Is there a gap in a chain of 3 species with biased exchange?

Each site of an infinite chain has the states |0⟩, |1⟩, |2⟩, and H = Σhᵢ, where hᵢ acts on 2 consecutive sites as P₁ + P₂ + P₃ + P₄, with orthogonal projectors on
P₁: 2|01⟩ − 3|10⟩
P₂: |02⟩ − 4|20⟩
P₃: |12⟩ − 2|21⟩
P₄: the span of |11⟩, |22⟩
Bound Δ, the infimum of the positive spectrum over all finite defects and domain walls between zero-energy states.

All bounds are rounded outwards (lower ones down, upper ones up). The factor after “at least” comes from the printed bounds, and is rounded down.

The moves conserve the counts N(1) and N(2). Up to period 3, the repeating pattern on which no term acts is 0.

Upper bounds. H maps a finite defect in such patterns only to other shapes and positions of it, and any positive level among these is at least Δ (z is the Bloch phase per step, tried at ±1). A search of hundreds of defects for low levels gave these examples:
- …000 2 000… only hops, in steps of 1. On it 17H = 17 − 4z − 4z⁻¹. At z = 1 this is 9/17.
- …000 1 000… only hops, in steps of 1. On it 13H = 13 − 6z − 6z⁻¹. At z = 1 this is 1/13.

On 3 sites, h₁+h₂ splits the strings on which it acts into connected classes:
001 010 100: [[4,−6,0], [−6,13,−6], [0,−6,9]]/13, eigenvalues 0, 7/13, 19/13
002 020 200: [[1,−4,0], [−4,17,−4], [0,−4,16]]/17, eigenvalues 0, 13/17, 21/17
011 101 110: [[17,−6,0], [−6,13,−6], [0,−6,22]]/13, eigenvalues 7/13, 19/13, 2
012 021 102 120 201 210: [[561,−442,−510,0,0,0], [−442,949,0,0,−260,0], [−510,0,830,−260,0,0], [0,0,−260,1261,0,−442], [0,−260,0,0,1380,−510], [0,0,0,−442,−510,1649]]/1105, characteristic polynomial x(x − 2)(221x² − 442x + 201)², eigenvalues 0, 0.699 (×2), 1.30 (×2), 2
022 202 220: [[18,−4,0], [−4,17,−4], [0,−4,33]]/17, eigenvalues 13/17, 21/17, 2
111 (and 1 more with this spectrum): 2
112 121 211 (and 1 more with this spectrum): [[6,−2,0], [−2,5,−2], [0,−2,9]]/5, eigenvalues 3/5, 7/5, 2

Lower bounds. Let εₘ be the least nonzero level of m consecutive terms with open ends. Terms more than 1 apart commute, so their products are ≥ 0, and ‖h‖ ≤ 1. Squaring the block and adding its translates, as Knabe did, then gives Δ ≥ (mεₘ − 1)/(m − 1). A semidefinite program also finds a γ for which H² − γH splits into positive m-term pieces and positive distant products, so Δ ≥ γ.
m | largest matrix | εₘ ≥ | in the class of | Knabe | unknowns in the program | γ | seconds
2 | 6 | 7/13 | 001 | 1/13 | 5 | 1/13 | 0.03
3 | 12 | 0.3472 | 0001 | 0.0208 | – | not run | 0.01
4 | 30 | 0.2532 | 00001 | 0.00426 | – | not run | 0.02
5 | 90 | 0.2005 | 000001 | 0.000625 | – | not run | 0.04
6 | 210 | 0.1683 | 0000001 | 0.00196 | – | not run | 0.2

A short certificate, checked exactly, is M = {h₁,h₂} + ΣᵢΣ_P aᵢ(P) Pᵢ ≥ 0, where h = ΣP:
projector | a₁, a₂ | 1 − Σa
P₁ | 6/13, 6/13 | 1/13
P₂ | 1/2, 11/26 | 1/13
P₃, P₄ | 1/3, 23/39 | 1/13
The anticommutators have total weight 1 at distance 1, as in H², and farther terms commute and have products ≥ 0. So the translates of M add up to at most H² − (1/13)H, and Δ ≥ 1/13. On each class of connected states on which a term acts, M is
001 010 100: [[24,−60,36], [−60,150,−90], [36,−90,54]]/169, eigenvalues 0 (×2), 228/169
002 020 200: [[187,−852,416], [−852,4045,−2548], [416,−2548,3536]]/7514, eigenvalues 0, 0.171, 0.863
011 101 110: [[683,−414,108], [−414,450,−504], [108,−504,1033]]/507, eigenvalues 0.0130, 1.39, 2.87
012 021 102 120 201 210: eigenvalues 0, 0.102, 0.147, 0.971, 1.07, …
022 202 220: eigenvalues 0.229, 0.959, 2.77
111 (and 1 more with this spectrum): 38/13
112 121 211 (and 1 more with this spectrum): [[830,−698,156], [−698,837,−832], [156,−832,2395]]/975, characteristic polynomial (13x − 38)(24375x² − 30300x + 749), eigenvalues 0.0252, 1.22, 38/13

The certificate meets the last defect's level, so Δ = 1/13 exactly. The level ε₆ exceeds Δ by a factor of at least 2.1.